Counting the levels of BH⁵⁺ under −0.5 at R = 6

An electron in ℝ³ has H = −½Δ − 5/r_A − 1/r_B in atomic units, with A and B fixed 6 apart. How many states, not counting spin, lie below E = −0.5?

Intervals for energies are rounded outwards (lower ends down, upper ends up). The percentage comes from the printed numbers.

The united atom, of charge 6, has n < 6 there, or 1 + 4 + 9 + 16 + 25 = 55 states. The classical phase space holds 65.8. None of this is a proof.

With ξ = (r_A+r_B)/6, η = (r_B−r_A)/6 and axial angular momentum ±m, 2r_Ar_B(H + 0.5) splits into
X = −∂(ξ²−1)∂ + m²/(ξ²−1) + 9(ξ²−1) − 36ξ and Y = −∂(1−η²)∂ + m²/(1−η²) + 9(1−η²) − 24η.
Its positive prefactor keeps the number of negative directions, so each pair of eigenvalues with αᵢ + βⱼ < 0 is one level under −0.5, whose united-atom name has l = j+m and n = i+l+1. On Laguerre and Legendre series X and Y are diagonal plus squares. Dropping all squares gives αᵢ ≥ 6(2i+m+1) − m²/4 − 66 and βⱼ ≥ l(l+1) − 24. Keeping the squares among the first N and L coefficients raises these floors, and setting the other coefficients to zero gives ceilings. That brackets the number of levels at each m:
N | L | m=0 | m=1 | m=2 | m=3 | m=4 | m≥5 | states | time
0 | 0 | 0–46 | 0–37 | 0–27 | 0–19 | 0–10 | 0–9 | 0–250 | 1 ms
2 | 3 | 6–42 | 5–29 | 5–20 | 3–12 | 1–5 | 0–1 | 34–176 | 8 ms
3 | 5 | 12–35 | 9–22 | 6–11 | 3–4 | 1 | 0 | 50–111 | 10 ms
4 | 7 | 16–24 | 12–14 | 7 | 3 | 1 | 0 | 62–74 | 10 ms
5 | 9 | 18–20 | 12–13 | 7 | 3 | 1 | 0 | 64–68 | 20 ms
6 | 12 | 18–19 | 12 | 7 | 3 | 1 | 0 | 64–65 | 20 ms
8 | 16 | 18 | 12 | 7 | 3 | 1 | 0 | 64 | 40 ms

Here are the eigenvalues, each certified to a unit in its last place, and the last β with which each α has a negative sum. All of them grow with m, so the first empty m ends the list.
m = 0: α = −40.2, −32.5, −22.4, −8.7, 7.6, 26.3, …; β = −15.6, 0.3, 13.2, 22.1, 28.1, 36.8, 48.2, …. −40.2 pairs up to 36.8 (1sσ to 6hσ); −32.5 pairs up to 28.1 (2sσ to 6gσ); −22.4 pairs up to 22.1 (3sσ to 6fσ); −8.7 pairs up to 0.3 (4sσ, 5pσ); 7.6 pairs up to −15.6 (5sσ).
m = 1: α = −39.3, −29.0, −16.5, −1.4, 16.2, …; β = −6.8, 7.7, 19.1, 27.7, 36.8, 48.2, …. −39.3 pairs up to 36.8 (2pπ to 6hπ); −29.0 pairs up to 27.7 (3pπ to 6gπ); −16.5 pairs up to 7.7 (4pπ, 5dπ); −1.4 pairs up to −6.8 (5pπ).
m = 2: α = −37.6, −25.2, −10.9, 5.7, …; β = 2.3, 15.7, 26.5, 36.6, 48.2, …. −37.6 pairs up to 36.6 (3dδ to 6hδ); −25.2 pairs up to 15.7 (4dδ, 5fδ); −10.9 pairs up to 2.3 (5dδ).
m = 3: α = −35.4, −21.3, −5.4, …; β = 12.0, 24.8, 36.2, …. −35.4 pairs up to 24.8 (4fφ, 5gφ); −21.3 pairs up to 12.0 (5fφ).
m = 4: α = −32.8, −17.2, …; β = 22.6, 35.4, …. −32.8 pairs up to 22.6 (5gγ).
m = 5: α = −30.0, …; β = 34.3, …. No sum is negative.
That makes exactly 18 + 2×(12 + 7 + 3 + 1) = 64 states.

Compared with the united atom, 6fσ, 6hπ, 6hσ, 6hδ, 6gπ and 6gσ have sunk below −0.5. As 64 > 55, merging the nuclei, which does bound the ground state from below, fails for excited ones. The last level in is 6fσ, in [−0.5043, −0.5042], and the first out is 6hφ, in [−0.4902, −0.4901]. Phase space was 2.8% too high.

At R = 12, X's last terms become 36(ξ²−1) − 72ξ, and Y's 36(1−η²) − 48η.
m = 0: α = −66.58, −50.52, −29.18, −3.98, 24.47, 55.79, …; β = −33.32, −5.34, 19.21, 39.45, 51.58, 56.29, 66.52, 79.00, …. −66.58 pairs up to 66.52 (1sσ to 7iσ); −50.52 pairs up to 39.45 (2sσ to 5fσ); −29.18 pairs up to 19.21 (3sσ to 5dσ); −3.98 pairs up to −5.34 (4sσ, 5pσ); 24.47 pairs up to −33.32 (5sσ).
m = 1: α = −60.2, −41.0, −17.5, 9.4, 39.3, …; β = −18.5, 7.9, 30.5, 48.1, 57.7, 66.7, …. −60.2 pairs up to 57.7 (2pπ to 6hπ); −41.0 pairs up to 30.5 (3pπ to 5fπ); −17.5 pairs up to 7.9 (4pπ, 5dπ); 9.4 pairs up to −18.5 (5pπ).
m = 2: α = −53.2, −31.4, −6.0, 22.6, …; β = −3.4, 21.4, 42.0, 57.1, …. −53.2 pairs up to 42.0 (3dδ to 5gδ); −31.4 pairs up to 21.4 (4dδ, 5fδ); −6.0 pairs up to −3.4 (5dδ).
m = 3: α = −45.7, −21.8, 5.5, …; β = 12.0, 35.1, 53.9, …. −45.7 pairs up to 35.1 (4fφ, 5gφ); −21.8 pairs up to 12.0 (5fφ).
m = 4: α = −38.0, −12.0, …; β = 27.7, 49.3, …. −38.0 pairs up to 27.7 (5gγ).
m = 5: α = −30.0, …; β = 43.9, …. No sum is negative.
That makes exactly 17 + 2×(11 + 6 + 3 + 1) = 59 states. From R = 6, the list gains 7iσ but loses 6hδ, 6gπ, 6gσ and 6fσ.